The quantum defect of the 1s nd series around a charge 2 with an inner particle of mass 2 and charge −1

In atomic units and in the continuum, with a fixed centre, H = p₁²/4 + p₂²/2 − 2/r₁ − 2/r₂ + 1/r₁₂. Write its levels with L = 2 and even parity as −4 + εₙ, for n = 3, 4, …, and bound εₙ.

Final and intermediate bounds are rounded outwards (lower ones down, upper ones up), with their coefficients rounded in the safe direction. Gaps come from the printed bounds.

1. Projection. Let P put particle 1 in e^(−4r), at −4. States orthogonal to P lie above −1 − 2 = −3 even without repulsion. As ⟨r₁²⟩ = 3/16 ≤ 0.434², Pr₁₂P ≤ √(r² + 0.434²)P, with r = r₂. By Cauchy–Schwarz 1/r₁₂ ≥ P(Pr₁₂P)⁻¹P, so the εₙ lie above the d levels of V = −2/r + 1/√(r² + 0.434²).

2. Tangents. With y = r/0.434, the repulsion is 0.434f(y)/r², where f = y²/√(1 + y²). Its slope y(y² + 2)/(1 + y²)^(3/2) rises until y = √2 and then stays above 1, so f lies above its tangents of slope at most 1, whose coefficients are rounded down here. Each gives a Coulomb potential with a 1/r² term, which is solved by lowering ℓ and n by some δ. The rows include the best of six tangents tried.
At y = 8/15, the line 0.836y − 0.196 gives V ≥ −1.164/r − 0.0851/r², δ = 2.5 − √(2.5² − 0.1702) ≤ 0.0343 and ε₃ ≥ −1.164²/(2·2.9657²) ≥ −0.07703.
At y = 3/4, the line 0.984y − 0.288 gives V ≥ −1.016/r − 0.125/r², δ = 2.5 − √(2.5² − 0.25) ≤ 0.0506 and ε₃ ≥ −1.016²/(2·2.9494²) ≥ −0.05934.
At y² = (√5 − 1)/2, the line y − 0.301 gives V ≥ −1/r − 0.131/r², δ = 2.5 − √(2.5² − 0.262) ≤ 0.0530 and ε₃ ≥ −1²/(2·2.947²) ≥ −0.05758.

3. Trial states. The cloud of e^(−4r) has the potential 1/r − (4 + 1/r)e^(−8r) < 1/r. So outer orbitals of charge 1 give εₙ ≤ −1/(2n²), by min–max. In particular ε₃ ≤ −1/18 ≤ −0.05555.

Result: −0.05758 ≤ ε₃ ≤ −0.05555. Relative to the fully screened binding energy, 1/18, the gaps are 38.7% (slope 0.836), 6.8% (slope 0.984) and 3.7% (slope 1). Higher up, with the best of these lines each time:
−0.03210 ≤ −1²/(2·3.947²) ≤ ε₄ ≤ −1/32 = −0.03125
−0.02044 ≤ −1²/(2·4.947²) ≤ ε₅ ≤ −1/50 = −0.02
−0.01037 ≤ −1²/(2·6.947²) ≤ ε₇ ≤ −1/98 ≤ −0.01020
−0.0012567 ≤ −1²/(2·19.947²) ≤ ε₂₀ ≤ −1/800 = −0.00125
Every member's quantum defect lies between 0 and 0.0530.

Second case. With a fixed centre, H = p₁²/4 + p₂²/2 − 3/r₁ − 3/r₂ + 1/r₁₂. Write its levels with L = 2 and even parity as −9 + εₙ, for n = 3, 4, …, and bound εₙ.

1. Projection. Let P put particle 1 in e^(−6r), at −9. States orthogonal to P lie above −9/4 − 9/2 = −27/4 even without repulsion. As ⟨r₁²⟩ = 1/12 ≤ 0.289², Pr₁₂P ≤ √(r² + 0.289²)P, with r = r₂. By Cauchy–Schwarz 1/r₁₂ ≥ P(Pr₁₂P)⁻¹P, so the εₙ lie above the d levels of V = −3/r + 1/√(r² + 0.289²).

2. Tangents. With y = r/0.289, the repulsion is 0.289f(y)/r², where f = y²/√(1 + y²).
At y = 8/15, the line 0.836y − 0.196 gives V ≥ −2.164/r − 0.0567/r², δ = 2.5 − √(2.5² − 0.1134) ≤ 0.0228 and ε₃ ≥ −2.164²/(2·2.9772²) ≥ −0.26417.
At y = 3/4, the line 0.984y − 0.288 gives V ≥ −2.016/r − 0.0833/r², δ = 2.5 − √(2.5² − 0.1666) ≤ 0.0336 and ε₃ ≥ −2.016²/(2·2.9664²) ≥ −0.23094.
At y² = (√5 − 1)/2, the line y − 0.301 gives V ≥ −2/r − 0.0870/r², δ = 2.5 − √(2.5² − 0.174) ≤ 0.0351 and ε₃ ≥ −2²/(2·2.9649²) ≥ −0.22752.

3. Trial states. The cloud of e^(−6r) has the potential 1/r − (6 + 1/r)e^(−12r) < 1/r. So outer orbitals of charge 2 give εₙ ≤ −2/n², by min–max. In particular ε₃ ≤ −2/9 ≤ −0.22222.

Result: −0.22752 ≤ ε₃ ≤ −0.22222. Relative to the fully screened binding energy, 2/9, the gaps are 18.9% (slope 0.836), 3.9% (slope 0.984) and 2.4% (slope 1). Higher up, with the best of these lines each time:
−0.1273 ≤ −2²/(2·3.9649²) ≤ ε₄ ≤ −1/8 = −0.125
−0.0812 ≤ −2²/(2·4.9649²) ≤ ε₅ ≤ −2/25 = −0.08
−0.04123 ≤ −2²/(2·6.9649²) ≤ ε₇ ≤ −2/49 ≤ −0.04081
−0.005018 ≤ −2²/(2·19.9649²) ≤ ε₂₀ ≤ −1/200 = −0.005
Every member's quantum defect lies between 0 and 0.0351.

Third case. With a fixed centre, H = p₁²/4 + p₂²/2 − 4/r₁ − 4/r₂ + 1/r₁₂. Write its levels with L = 2 and even parity as −16 + εₙ, for n = 3, 4, …, and bound εₙ.

1. Projection. Let P put particle 1 in e^(−8r), at −16. States orthogonal to P lie above −4 − 8 = −12 even without repulsion. As ⟨r₁²⟩ = 3/64 ≤ 0.217², Pr₁₂P ≤ √(r² + 0.217²)P, with r = r₂. By Cauchy–Schwarz 1/r₁₂ ≥ P(Pr₁₂P)⁻¹P, so the εₙ lie above the d levels of V = −4/r + 1/√(r² + 0.217²).

2. Tangents. With y = r/0.217, the repulsion is 0.217f(y)/r², where f = y²/√(1 + y²).
At y = 8/15, the line 0.836y − 0.196 gives V ≥ −3.164/r − 0.0426/r², δ = 2.5 − √(2.5² − 0.0852) ≤ 0.0171 and ε₃ ≥ −3.164²/(2·2.9829²) ≥ −0.56256.
At y = 3/4, the line 0.984y − 0.288 gives V ≥ −3.016/r − 0.0625/r², δ = 2.5 − √(2.5² − 0.125) ≤ 0.0252 and ε₃ ≥ −3.016²/(2·2.9748²) ≥ −0.51395.
At y² = (√5 − 1)/2, the line y − 0.301 gives V ≥ −3/r − 0.0654/r², δ = 2.5 − √(2.5² − 0.1308) ≤ 0.0263 and ε₃ ≥ −3²/(2·2.9737²) ≥ −0.50889.

3. Trial states. The cloud of e^(−8r) has the potential 1/r − (8 + 1/r)e^(−16r) < 1/r. So outer orbitals of charge 3 give εₙ ≤ −9/(2n²), by min–max. In particular ε₃ ≤ −1/2 = −0.5.

Result: −0.50889 ≤ ε₃ ≤ −0.5. Relative to the fully screened binding energy, 1/2, the gaps are 12.5% (slope 0.836), 2.8% (slope 0.984) and 1.8% (slope 1). Higher up, with the best of these lines each time:
−0.2850 ≤ −3²/(2·3.9737²) ≤ ε₄ ≤ −9/32 ≤ −0.2812
−0.1820 ≤ −3²/(2·4.9737²) ≤ ε₅ ≤ −9/50 = −0.18
−0.09254 ≤ −3²/(2·6.9737²) ≤ ε₇ ≤ −9/98 ≤ −0.09183
−0.011280 ≤ −3²/(2·19.9737²) ≤ ε₂₀ ≤ −9/800 = −0.01125
Every member's quantum defect lies between 0 and 0.0263.